N-representability conditions along a potential curve: starting from 4 electrons in 6 orbitals of the molecule [BeH][CH3]

We compare three geometries.
A. The molecule CH₄Be (SMILES [BeH][CH3]). Its heavy atoms lie along y. Bond lengths in Å: Be–C 1.73; Be–H3 1.28.
B. The molecule CH₄Be, with its Be–H3 bond stretched from 1.28 to 1.70 Å. Its heavy atoms lie along y. Bond lengths in Å: Be–C 1.72.
C. The molecule CH₄Be, with its Be–H3 bond stretched from 1.28 to 2.90 Å. Its heavy atoms lie along y. Bond lengths in Å: Be–C 1.73.

We keep 4 electrons in 6 atom-centred combinations of RHF/6-31G orbitals, and freeze the other 10. They are 1 = sp(Be→C), 2 = sp(C→Be), 3 = sp(Be→H3), 4 = s(H3), 5 = px(Be), 6 = pz(Be).

H = Σ h_pq E_pq + ½ Σ (pq|rs)(E_pq E_rs − δ_qr E_ps), where E_pq = a_p†a_q + b_p†b_q, and a and b annihilate up and down electrons. Our bounds are for this finite model, defined by these rounded integrals, with h_pq = h_qp, (pq|rs) = (qp|rs) = (rs|pq) and all others zero. Repulsion integrals under 4 were replaced by their mean field. All energies are in millihartree. H leaves out the nuclear repulsion and the frozen electrons' energy, which change with the geometry, so only the gaps can be compared between geometries. Each integral is given at A/B/C.
h11 = −1111/−1071/−1006, h22 = −1332/−1312/−1270, h33 = −1086/−1123/−1022, h44 = −1228/−1144/−975, h55 = −1110/−1064/−965, h66 = −1110/−1064/−965, h12 = −347/−342/−338, h13 = −85/−70/−64, h14 = 82/57/19, h23 = 91/64/49, h24 = −87/−55/−18, h34 = −366/−209/−42
(11|11) = 461/460/455, (11|22) = 404/404/400, (11|33) = 341/334/307, (11|44) = 264/223/157, (11|55) = 362/363/363, (11|66) = 362/363/363, (22|22) = 776/775/772, (22|33) = 248/242/226, (22|44) = 197/171/127, (22|55) = 287/288/289, (22|66) = 287/288/289, (33|33) = 445/463/431, (33|44) = 420/365/248, (33|55) = 363/360/336, (33|66) = 363/360/336, (44|44) = 896/781/626, (44|55) = 303/256/176, (44|66) = 303/256/176, (55|55) = 367/367/367, (55|66) = 328/328/327, (66|66) = 367/367/367
(12|12) = 14/14/15, (13|13) = 11/10/9, (14|14) = 9/4/0, (15|15) = 52/53/55, (16|16) = 52/53/55, (23|23) = 5/6/7, (34|34) = 12/9/6, (35|35) = 58/54/45, (36|36) = 58/54/45, (56|56) = 20/20/20
(11|12) = 28/29/31, (11|13) = −14/−8/0, (11|14) = 28/21/10, (11|23) = −13/−12/−13, (11|24) = 4/0/0, (11|34) = −5/−11/−13, (22|12) = −10/−8/−4, (22|13) = −21/−14/−7, (22|14) = 34/25/12, (22|23) = −36/−40/−43, (22|24) = −9/−6/0, (22|34) = −7/−9/−9, (33|12) = 8/6/4, (33|13) = −10/−16/−15, (33|14) = −9/−4/0, (33|23) = 15/22/22, (33|34) = 13/0/−9, (44|13) = −20/−22/−14, (44|14) = −43/−21/−5, (44|23) = 23/23/15, (44|24) = −14/−12/−4, (44|34) = −22/−19/−14, (55|12) = 11/11/13, (55|13) = 0/0/5, (55|14) = 6/6/4, (55|23) = 0/4/0, (55|34) = 0/−6/−11, (66|12) = 11/11/13, (66|13) = 0/0/5, (66|14) = 6/6/4, (66|23) = 0/4/0, (66|34) = 0/−6/−11
(12|14) = 4/0/0, (14|23) = −5/0/0, (15|35) = 32/31/30, (16|36) = 32/31/30, (35|45) = 4/0/0, (36|46) = 4/0/0

We want one set of conditions that bounds the energy E of the lowest singlet well at all three geometries. Which are needed where? The variational 2-RDM (two-electron reduced density matrix) lower bound, or bootstrap, is a semidefinite program. Its unknowns are the one- and two-body moments (expectation values), and it minimizes ⟨H⟩ under conditions that the true state meets. The moments that it finds, the minimizer, need not be those of any state. They can be taken real, and averaged over spin rotations and the changes of orbitals' signs that leave H unchanged. We start with the sum rules ⟨N⟩ = 4, ⟨E_pq N⟩ = 4⟨E_pq⟩ and ⟨S²⟩ = 0, and with ⟨O†O⟩ ≥ 0 for every O that removes two electrons (the P condition), adds two (Q) or moves one (G). At each step we try further conditions, going on to larger ones, up to a limit, if none gains much. We shortlist them by their results, and from that list keep the cheapest that lowers the largest gap at least half as much as the best.

For orbital 1, say, n1 = E11, q1 = n1 − 1, S1 is its spin, and s1 and d1 project on single and double occupation. Numbers are computed in floating point unless they are called proved. Proved bounds are rounded outwards. Unproved energies and gains can be off by 1 in their last digit, as we round them so that they add up. Working uses the printed numbers, an expectation value given without working uses the unrounded moments, and a 0 may be a small number rounded.

The upper bounds come from trial states. Their main configurations are given as the number of electrons in each orbital, with their weights rounded down.
At A, the lowest singlet eigenvector is at −4124.366, with 111100 30.8%, 021100 21.8%, 110200 13.4%, 020200 9.2%, 112000 8.7%, 022000 6.3%.
At B, the lowest singlet eigenvector is at −3861.765, with 111100 33.6%, 021100 23.3%, 110200 11.7%, 112000 7.8%, 020200 7.7%, 201100 5.8%.
At C, the lowest singlet eigenvector is at −3453.623, with 111100 43.8%, 021100 29.5%, 201100 7.9%, 110200 6.9%, 020200 4.1%, 112000 2.2%.

Step 1. P, Q and G leave gaps of 0.769, 0.851 and 1.306.

We look at A. We show a few of the moments, rounded, in units of 10⁻⁵. We mostly pick ones that differ a lot from the trial state's, or that a test below depends on.
moment | meaning | trial state | minimizer
d5 | px(Be) doubly occupied | 164 | 214
S1·S4 | spin correlation of sp(Be→C) and s(H3) | 383 | 786
S2·S3 | spin correlation of sp(C→Be) and sp(Be→H3) | 365 | 785
S2·S4 | spin correlation of sp(C→Be) and s(H3) | −496 | −930
S4·S5 | spin correlation of s(H3) and px(Be) | 0 | −10
E31 | an electron from sp(Be→C) to sp(Be→H3) | −2445 | −2050
E51E53 | electrons from sp(Be→C) to px(Be) and from sp(Be→H3) to px(Be) | −1390 | −1670
Against the trial state, the minimizer changes the terms of H that move no electrons by −0.62. Among the others, it saves most on moving an electron from sp(Be→C) to sp(Be→H3) (−1.14).

To find the numbered tests, we scan thousands of simple inequalities at the minimizer, and pick a few that it breaks, favouring short ones with a large estimated gain.

(1) An odd number of electrons in s(H3) leaves a net spin. With Y = q4 and T = S4 + 2 S5, Y + 2Tz is odd, so its square is at least 1, and averaging over rotations gives 3Y² + 4T² ≥ 3.
⟨Y²⟩ = ⟨1 − s4⟩ = 100000 − 58172 = 41828
⟨T²⟩ = ⟨¾ s4 + 3 s5 + 4 S4·S5⟩ = ¾(58172) + 3(3) + 4(−10) = 43598
⟨3Y² + 4T² − 3⟩ = 3(41828) + 4(43598) − 300000 = −124, which is impossible. The trial state gives 0.

We look at B.
moment | meaning | trial state | minimizer
d6 | pz(Be) doubly occupied | 175 | 247
S2·S3 | spin correlation of sp(C→Be) and sp(Be→H3) | 412 | 797
S2·S4 | spin correlation of sp(C→Be) and s(H3) | −619 | −1035
S4·S6 | spin correlation of s(H3) and pz(Be) | 0 | −28
E31 | an electron from sp(Be→C) to sp(Be→H3) | 1362 | 1823
Against the trial state, the minimizer changes the terms of H that move no electrons by −0.39. Among the others, it saves most on moving an electron from sp(Be→C) to sp(Be→H3) (−1.20).

(2) The spin of s(H3) can couple to pz(Be) only while that holds one electron, and S4·S6 is −¾ in a singlet and ¼ in a triplet. So S4·S6 ≥ −¾ s6.
⟨¾ s6 + S4·S6⟩ = ¾(11) + (−28) = −19.75, which is impossible. The trial state gives 0.

We look at C. The unit is now 10⁻⁴.
moment | meaning | trial state | minimizer
d5 | px(Be) doubly occupied | 25 | 35
d6 | pz(Be) doubly occupied | 25 | 35
S1·S3 | spin correlation of sp(Be→C) and sp(Be→H3) | −153 | −238
S1·S4 | spin correlation of sp(Be→C) and s(H3) | 106 | 183
E31 | an electron from sp(Be→C) to sp(Be→H3) | 1108 | 1180
Against the trial state, the minimizer changes the terms of H that move no electrons by +0.28. Among the others, it saves most on moving an electron from sp(Be→C) to sp(Be→H3) (−1.46).

(3) W = S4·S6 − 2 S5·S6 vanishes unless pz(Be) has an unpaired electron. If only orbital 4 has one too, W ≥ −¾, and if only 5 has, W ≥ −½. If both have, W is −¼ in the quartet and ¼ ± ½√7 in the doublets. So, rounding down, W ≥ −(9/8) s6.
⟨(9/8) s6 + S4·S6 − 2 S5·S6⟩ = (9/8)(5) + (−14) − 2(1) ≈ −10.4, which is impossible. The trial state gives 0.

(4) Let T = S4 + S5 + S6, the spin of s(H3), px(Be) and pz(Be), and X = s4 − s5 − s6. If just 4 is singly occupied, X = 1 and a spin is left over, so T² ≥ ¾. Otherwise X ≤ 0. So T² ≥ ¾X.
⟨T² − ¾X⟩ = ⟨(3/2) s5 + (3/2) s6 + 2 S4·S5 + 2 S4·S6 + 2 S5·S6⟩ = (3/2)(5) + (3/2)(5) + 2(−14) + 2(−14) + 2(1) = −39, which is impossible. The trial state gives 0.

Erdahl's T1 condition is ⟨O†O + OO†⟩ ≥ 0 for any sum O of products of three annihilators. The three-body terms cancel. T2 is like T1, but for products of a creator followed by two annihilators. T2′ extends T2 by letting each of its two squares add its own single annihilators, on any of the same orbitals, to O. Three sets in braces give the orbitals for each of O's three factors. We can ask that a few orbitals have a positive reduced density matrix, with only the electron numbers and spins that the other orbitals can complete. Its higher moments are new unknowns, shared with any other condition on those orbitals.
A condition's cost is its number of Lagrange multipliers: one for an equation or inequality, and r(r + 1)/2 for each spin block with r rows, which makes 2034 for P, Q and G. Its gain is the rise in the bound when we add it and solve again.
To search for good orbitals for a type of condition, we estimate the gains of many choices at one geometry, solve with up to three of the most promising, and list the best at that geometry. Other candidates may just take the orbitals of a numbered test. In all we solve with 20 conditions, and list 11.
condition | cost | gain at A | gain at B | gain at C | largest gap
(3) alone | 1 | 0.002 | 0.013 | 0.030 | 1.276
(4) alone | 1 | 0.006 | 0.031 | 0.176 | 1.130
(1) for every choice of orbitals | 30 | 0.013 | 0.034 | 0.176 | 1.130
(2) for every choice of orbitals | 30 | 0.013 | 0.034 | 0.176 | 1.130
(4) for every choice of orbitals | 60 | 0.011 | 0.031 | 0.176 | 1.130
density matrix of {4,5,6} | 91 | 0.008 | 0.038 | 0.176 | 1.130
density matrix of {1,2,3} | 91 | 0.261 | 0.246 | 0.537 | 0.769
T1 on {6}{2,3,4}{1,2,3,4} | 141 | 0.105 | 0.124 | 0.077 | 1.229
T2 on {2,3,4}†{1,2}{2,3} | 276 | 0.166 | 0.276 | 0.296 | 1.010
T2′ on {3,4}†{1,2}{1,2,3} | 321 | 0.096 | 0.201 | 0.229 | 1.077
T1 on {2,4}{1,2,4}{1,3,4,5} | 328 | 0.147 | 0.065 | 0.044 | 1.262
We keep the density matrix of {1,2,3}, and the gaps become 0.508, 0.605 and 0.769.

Step 2. The largest gap is at C. The unit is now 10⁻⁵.
moment | meaning | trial state | minimizer
d5 | px(Be) doubly occupied | 245 | 311
S1·S3 | spin correlation of sp(Be→C) and sp(Be→H3) | −1532 | −2002
S1·S4 | spin correlation of sp(Be→C) and s(H3) | 1059 | 1476
S4·S5 | spin correlation of s(H3) and px(Be) | 0 | −98
E31 | an electron from sp(Be→C) to sp(Be→H3) | 11082 | 11404

(5) W = S4·S5 − 3 S5·S6 vanishes unless px(Be) has an unpaired electron. If only orbital 4 has one too, W ≥ −¾, and if only 6 has, W ≥ −¾. If both have, W is −½ in the quartet and ½ ± ½√13 in the doublets. So, rounding down, W ≥ −(11/8) s5.
⟨(11/8) s5 + S4·S5 − 3 S5·S6⟩ = (11/8)(30) + (−98) − 3(7) ≈ −78, which is impossible. The trial state gives 0.

(6) The spin of px(Be) can't pair fully with sp(C→Be) and s(H3) at once. They have spin j ≤ 1, and its product with a spin ½ is at least −(j + 1)/2. So S5·(S2 + S4) ≥ −s5.
⟨s5 + S2·S5 + S4·S5⟩ = 30 + 32 + (−98) = −36, which is impossible. The trial state gives 0.

We solve with 17 conditions, and list 9.
condition | cost | gain at A | gain at B | gain at C | largest gap
(5) alone | 1 | 0.005 | 0.008 | 0.016 | 0.753
(6) alone | 1 | 0.003 | 0.000 | 0.004 | 0.765
density matrix of {2,4,5} | 91 | 0.019 | 0.026 | 0.011 | 0.758
density matrix of {4,5,6} | 91 | 0.023 | 0.046 | 0.183 | 0.586
T1 on {4}{2,3,4}{1,2,4,5,6} | 238 | 0.000 | 0.000 | 0.088 | 0.681
T2 on {1,2,3,4}†{4}{1,3,4} | 246 | 0.019 | 0.050 | 0.181 | 0.588
density matrices of {1,3,4}, {2,3,4} and {4,5,6} | 273 | 0.255 | 0.324 | 0.408 | 0.361
T2′ on {1,2}†{1,4}{3,4} | 274 | 0.011 | 0.052 | 0.189 | 0.580
T2′ on {1,2}†{3,4}{1,3,4} | 321 | 0.023 | 0.075 | 0.199 | 0.570
We keep the density matrices of {1,3,4}, {2,3,4} and {4,5,6}, and the gaps become 0.253, 0.281 and 0.361.

Step 3. The largest gap is at C. The unit is now 10⁻⁴.
moment | meaning | trial state | minimizer
d6 | pz(Be) doubly occupied | 25 | 28
S1·S3 | spin correlation of sp(Be→C) and sp(Be→H3) | −153 | −181
S2·S4 | spin correlation of sp(C→Be) and s(H3) | −242 | −273
E31 | an electron from sp(Be→C) to sp(Be→H3) | 1108 | 1127
E61E36 | electrons from sp(Be→C) to pz(Be) and from pz(Be) to sp(Be→H3) | 4 | −6

(7) This tests the amplitude for moving an electron from sp(Be→C) to sp(Be→H3) with the T2 operators u = E61a6, v = n6a1 and w = E63a6, writing (u,v) for ⟨u†v + vu†⟩.
(u,u) = ⟨n6 − d6 − 2 S1·S6⟩ = 57 − 28 − 2(1) = 27
(v,v) = ⟨n6 + 2 d6⟩ = 57 + 2(28) = 113
(w,w) = ⟨n6 − d6 − 2 S3·S6⟩ = 57 − 28 − 2(−2) = 33
(u,v) = ⟨−½ n6 − d6⟩ = −½(57) − 28 = −56.5
(u,w) = ⟨½ E31n6 + E61E36⟩ = ½(0) + (−6) = −6
(v,w) = 0
For O = 6u + 3v + w, (O,O) = 36(27) + 9(113) + 33 + 36(−56.5) + 12(−6) + 6(0) = −84, which is impossible. The trial state gives 24.5.

We solve with 13 conditions, and list 7.
condition | cost | gain at A | gain at B | gain at C | largest gap
T2 on {6}†{6}{1,3} | 13 | 0.002 | 0.005 | 0.006 | 0.355
T2′ on {1,2,4}†{1}{2} | 84 | 0.000 | 0.000 | 0.002 | 0.359
density matrix of {1,3,6} | 91 | 0.008 | 0.008 | 0.008 | 0.353
density matrix of {1,2,4} | 91 | 0.114 | 0.139 | 0.157 | 0.204
T1 on {1,4}{3,4}{2,3,4} | 101 | 0.000 | 0.000 | 0.035 | 0.326
T2 on {5,6}†{1,3}{5,6} | 172 | 0.027 | 0.051 | 0.067 | 0.294
T2 on {3,4}†{1,2}{1,3,4} | 308 | 0.005 | 0.061 | 0.091 | 0.270
We keep the density matrix of {1,2,4}, and the gaps become 0.139, 0.142 and 0.204.

Step 4. The largest gap is at C. The unit is now 10⁻⁶.
moment | meaning | trial state | minimizer
d5 | px(Be) doubly occupied | 2453 | 2653
d6 | pz(Be) doubly occupied | 2453 | 2653
S1·S3 | spin correlation of sp(Be→C) and sp(Be→H3) | −15318 | −16722
S2·S4 | spin correlation of sp(C→Be) and s(H3) | −24225 | −25786
E31 | an electron from sp(Be→C) to sp(Be→H3) | 110820 | 111762

(8) An odd number of electrons in sp(Be→C) leaves a net spin. With Y = q1 and T = S1 − 2 S5 − 2 S6, Y + 2Tz is odd, so 3Y² + 4T² ≥ 3.
⟨Y²⟩ = ⟨1 − s1⟩ = 1000000 − 536743 = 463257
⟨T²⟩ = ⟨¾ s1 + 3 s5 + 3 s6 − 4 S1·S5 − 4 S1·S6 + 8 S5·S6⟩ = ¾(536743) + 3(43) + 3(43) − 4(78) − 4(78) + 8(11) ≈ 402279
⟨3Y² + 4T² − 3⟩ = 3(463257) + 4(402279) − 3000000 = −1113, which is impossible. The trial state gives 0.

(9) The spin of px(Be) can't pair fully with sp(C→Be), sp(Be→H3) and s(H3) at once. They have spin j ≤ 3/2. So S5·(S2 + S3 + S4) ≥ −(5/4) s5.
⟨(5/4) s5 + S2·S5 + S3·S5 + S4·S5⟩ = (5/4)(43) + (−34) + (−65) + (−21) ≈ −66, which is impossible. The trial state gives 0.

Braces limit O to some orbitals. Doublet or quartet limits O to that spin.
We solve with 16 conditions, and list 9.
condition | cost | gain at A | gain at B | gain at C | largest gap
(9) alone | 1 | 0.000 | 0.000 | 0.001 | 0.203
(8) for every choice of orbitals | 60 | 0.000 | 0.000 | 0.004 | 0.200
quartet T2 on {1,2}†{1,3,4}{2,3,4} | 78 | 0.000 | 0.000 | 0.028 | 0.176
density matrix of {1,5,6} | 91 | 0.005 | 0.006 | 0.015 | 0.189
T1 on {1,3}{3,4}{2,3,4} | 101 | 0.000 | 0.000 | 0.002 | 0.202
T1 on {1,2,3,4} | 220 | 0.006 | 0.004 | 0.034 | 0.170
density matrices of {1,3,6}, {1,5,6} and {2,5,6} | 273 | 0.007 | 0.007 | 0.016 | 0.188
T1 on {1,2,4}{1,3,4,5}{2,3,4,5} | 796 | 0.008 | 0.008 | 0.046 | 0.158
quartet T2 on {1,2,3,4}†{1,3,4,5}{2,3,4,5} | 820 | 0.093 | 0.087 | 0.140 | 0.064
We keep quartet T2 on {1,2,3,4}†{1,3,4,5}{2,3,4,5}, and the gaps become 0.046, 0.055 and 0.064.

The non-parallelity error, the largest gap less the smallest, has gone from 0.537 to 0.018. For comparison, P, Q and G would leave 0.201, 0.272 and 0.607 with all of T1 at a cost of 2695, or 0.003, 0.004 and 0.006 with all of T2′ at a cost of 30201.

For the conditions that we kept, the Lagrange multipliers write H as a constant plus terms with nonnegative expectation values (a sum-of-squares certificate, too long to print). Rounding them and the trial states, checking in exact arithmetic and rounding the result outwards proves −4124.412 ≤ E(A) ≤ −4124.365, −3861.821 ≤ E(B) ≤ −3861.765 and −3453.687 ≤ E(C) ≤ −3453.623.
Evaluating the certificate in the trial state shows where the remaining gap at C is, rounded so as to add up: 0.007 in P, 0.023 in Q, 0.021 in G, 0.001 in the density matrix of {1,2,3}, 0.004 in the density matrices of {1,3,4}, {2,3,4} and {4,5,6} and 0.008 in quartet T2 on {1,2,3,4}†{1,3,4,5}{2,3,4,5}. The other condition has under 0.001.